Temple's inequality for a quartic potential on the line

(a) A particle on the line has H = −d²/dx² + V with V = 2x⁴ − 2|x|³ + 4|x| (ħ²/2m = 1). E₀ is its lowest energy among odd states. Enclose E₀ from the mean and variance of H in simple states, with a proved bound on the next level.
(b) As in (a), with V = 2x⁴ − 2|x|³ + 9|x|.

Bounds are rounded outwards (lower ones down, upper ones up), and energy variances are rounded up. Gaps and percentages come from the rounded numbers as printed.

(a) Writing ψ = xf(|x|) makes f a radial function in 3 dimensions, with ∇²f = f″ + 2f′/x and weight x². Below, x stands for |x|.

Let E₁ be the next level in this sector. The harmonic potential V₀ = 4x² has levels eₙ = 2(4n + 3). Since
  V − V₀ + 3/8 = 2x⁴ − 2x³ − 4x² + 4x + 3/8 = x(x − 5/4)²(2x + 3) + (3/8)(x − 1)² + x/16 ≥ 0
min–max gives E₁ ≥ 14 − 3/8 = 109/8.

If E₁ ≥ ρ, then (H − E₀)(H − ρ) ≥ 0, so a state of mean energy η < ρ and variance σ² gives Temple's bounds η − σ²/(ρ − η) ≤ E₀ ≤ η. Take ρ = 109/8.

For f = φ = e^(−2x), (H + 4)f = (2x⁴ − 2x³ + 4x + 4/x)φ. Averaging over the normalized φ², ⟨xⁿ⁺¹⟩/⟨xⁿ⟩ = (n + 3)/4, so ⟨1/x²⟩ = 8, ⟨1/x⟩ = 2, ⟨x⟩ = 3/4, ⟨x³⟩ = 15/16, ⟨x⁴⟩ = 45/32, ⟨x⁵⟩ = 315/128, ⟨x⁶⟩ = 315/64, ⟨x⁷⟩ = 2835/256 and ⟨x⁸⟩ = 14175/512. Then
  (f, (H + 4)f) = ⟨2x⁴ − 2x³ + 4x + 4/x⟩ = 45/16 − 15/8 + 3 + 8 = 191/16
  ‖(H + 4)f‖² = ⟨4x⁸ − 8x⁷ + 4x⁶ + 16x⁵ − 16x⁴ + 16x³ + 32 + 16/x²⟩ = 14175/128 − 2835/32 + 315/16 + 315/8 − 45/2 + 15 + 32 + 128 = 29915/128
so η = −4 + 191/16 = 127/16 and σ² = 29915/128 − (191/16)² = 23349/256. Thus E₀ ≥ 127/16 − (23349/256)/(109/8 − 127/16) = −737/91 > −8.10.

For f = (1 + 3x)φ with φ = e^(−3x), (H − 7)f = (6x⁵ − 4x⁴ − 2x³ + 12x² − 44x + 20)φ. Averaging over the normalized φ², ⟨xⁿ⁺¹⟩/⟨xⁿ⟩ = (n + 3)/6, so ⟨x⟩ = 1/2, ⟨x²⟩ = 1/3, ⟨x³⟩ = 5/18, ⟨x⁴⟩ = 5/18, ⟨x⁵⟩ = 35/108, ⟨x⁶⟩ = 35/81, ⟨x⁷⟩ = 35/54, ⟨x⁸⟩ = 175/162, ⟨x⁹⟩ = 1925/972 and ⟨x¹⁰⟩ = 1925/486. Then
  ‖f‖² = ⟨9x² + 6x + 1⟩ = 3 + 3 + 1 = 7
  (f, (H − 7)f) = ⟨18x⁶ − 6x⁵ − 10x⁴ + 34x³ − 120x² + 16x + 20⟩ = 70/9 − 35/18 − 25/9 + 85/9 − 40 + 8 + 20 = 1/2
  ‖(H − 7)f‖² = ⟨36x¹⁰ − 48x⁹ − 8x⁸ + 160x⁷ − 620x⁶ + 544x⁵ + 160x⁴ − 1136x³ + 2416x² − 1760x + 400⟩ = 3850/27 − 7700/81 − 700/81 + 2800/27 − 21700/81 + 4760/27 + 400/9 − 2840/9 + 2416/3 − 880 + 400 = 8522/81
so η = 7 + (1/2)/7 = 99/14 and σ² = (8522/81)/7 − (1/14)² < 15.1. Thus E₀ ≥ 99/14 − 15.1/(109/8 − 99/14) > 4.76.

So 4.76 ≤ E₀ ≤ 7.08, a gap of 36% of the height above the bottom of the well. Numerically (uncertified) E₀ ≈ 6.450. On the same scale the lower bounds −8.10 and 4.76 miss it by 226% and 26%, and the upper bounds 7.94 and 7.08 by 23% and 9.8%. Weinstein's η − σ, which is first order in σ, gives only E₀ ≥ 3.18 for the last state.

(b) The isotonic potential V₀ = 25x²/4 − 5/(36x²) has levels eₙ = (5/2)(4n + 8/3). Since
  x²(V − V₀ − 2) = 2x⁶ − 2x⁵ − 25x⁴/4 + 9x³ − 2x² + 5/36 = (x − 4/3)²[(x − 1/3)²(2x² + 14x/3 + 45/64) + 10991x²/9216 + 233x/3456] + 235x⁴/3072 + 533x³/1728 ≥ 0
min–max gives E₁ ≥ 50/3 + 2 = 56/3.

Take ρ = 56/3.

For f = φ = e^(−2x), (H + 4)f = (2x⁴ − 2x³ + 9x + 4/x)φ. Averaging over the normalized φ², ⟨xⁿ⁺¹⟩/⟨xⁿ⟩ = (n + 3)/4, so ⟨1/x²⟩ = 8, ⟨1/x⟩ = 2, ⟨x⟩ = 3/4, ⟨x²⟩ = 3/4, ⟨x³⟩ = 15/16, ⟨x⁴⟩ = 45/32, ⟨x⁵⟩ = 315/128, ⟨x⁶⟩ = 315/64, ⟨x⁷⟩ = 2835/256 and ⟨x⁸⟩ = 14175/512. Then
  (f, (H + 4)f) = ⟨2x⁴ − 2x³ + 9x + 4/x⟩ = 45/16 − 15/8 + 27/4 + 8 = 251/16
  ‖(H + 4)f‖² = ⟨4x⁸ − 8x⁷ + 4x⁶ + 36x⁵ − 36x⁴ + 16x³ + 65x² + 72 + 16/x²⟩ = 14175/128 − 2835/32 + 315/16 + 2835/32 − 405/8 + 15 + 195/4 + 72 + 128 = 43975/128
so η = −4 + 251/16 = 187/16 and σ² = 43975/128 − (251/16)² = 24949/256. Thus E₀ ≥ 187/16 − (24949/256)/(56/3 − 187/16) = −6101/2680 > −2.28.

For f = (1 + 3x)φ with φ = e^(−3x), (H − 11)f = (6x⁵ − 4x⁴ − 2x³ + 27x² − 51x + 16)φ. Averaging over the normalized φ², ⟨xⁿ⁺¹⟩/⟨xⁿ⟩ = (n + 3)/6, so ⟨x⟩ = 1/2, ⟨x²⟩ = 1/3, ⟨x³⟩ = 5/18, ⟨x⁴⟩ = 5/18, ⟨x⁵⟩ = 35/108, ⟨x⁶⟩ = 35/81, ⟨x⁷⟩ = 35/54, ⟨x⁸⟩ = 175/162, ⟨x⁹⟩ = 1925/972 and ⟨x¹⁰⟩ = 1925/486. Then
  ‖f‖² = ⟨9x² + 6x + 1⟩ = 3 + 3 + 1 = 7
  (f, (H − 11)f) = ⟨18x⁶ − 6x⁵ − 10x⁴ + 79x³ − 126x² − 3x + 16⟩ = 70/9 − 35/18 − 25/9 + 395/18 − 42 − 3/2 + 16 = −5/2
  ‖(H − 11)f‖² = ⟨36x¹⁰ − 48x⁹ − 8x⁸ + 340x⁷ − 824x⁶ + 492x⁵ + 805x⁴ − 2818x³ + 3465x² − 1632x + 256⟩ = 3850/27 − 7700/81 − 700/81 + 5950/27 − 28840/81 + 1435/9 + 4025/18 − 7045/9 + 1155 − 816 + 256 = 15955/162
so η = 11 + (−5/2)/7 = 149/14 and σ² = (15955/162)/7 − (5/14)² < 14. Thus E₀ ≥ 149/14 − 14/(56/3 − 149/14) = 41981/4718 > 8.89.

So 8.89 ≤ E₀ ≤ 10.65, a gap of 17% of the height above the bottom of the well. Numerically (uncertified) E₀ ≈ 10.225. On the same scale the lower bounds −2.28 and 8.89 miss it by 122% and 13%, and the upper bounds 11.69 and 10.65 by 14% and 4.2%. Weinstein's η − σ, which is first order in σ, gives only E₀ ≥ 6.90 for the last state.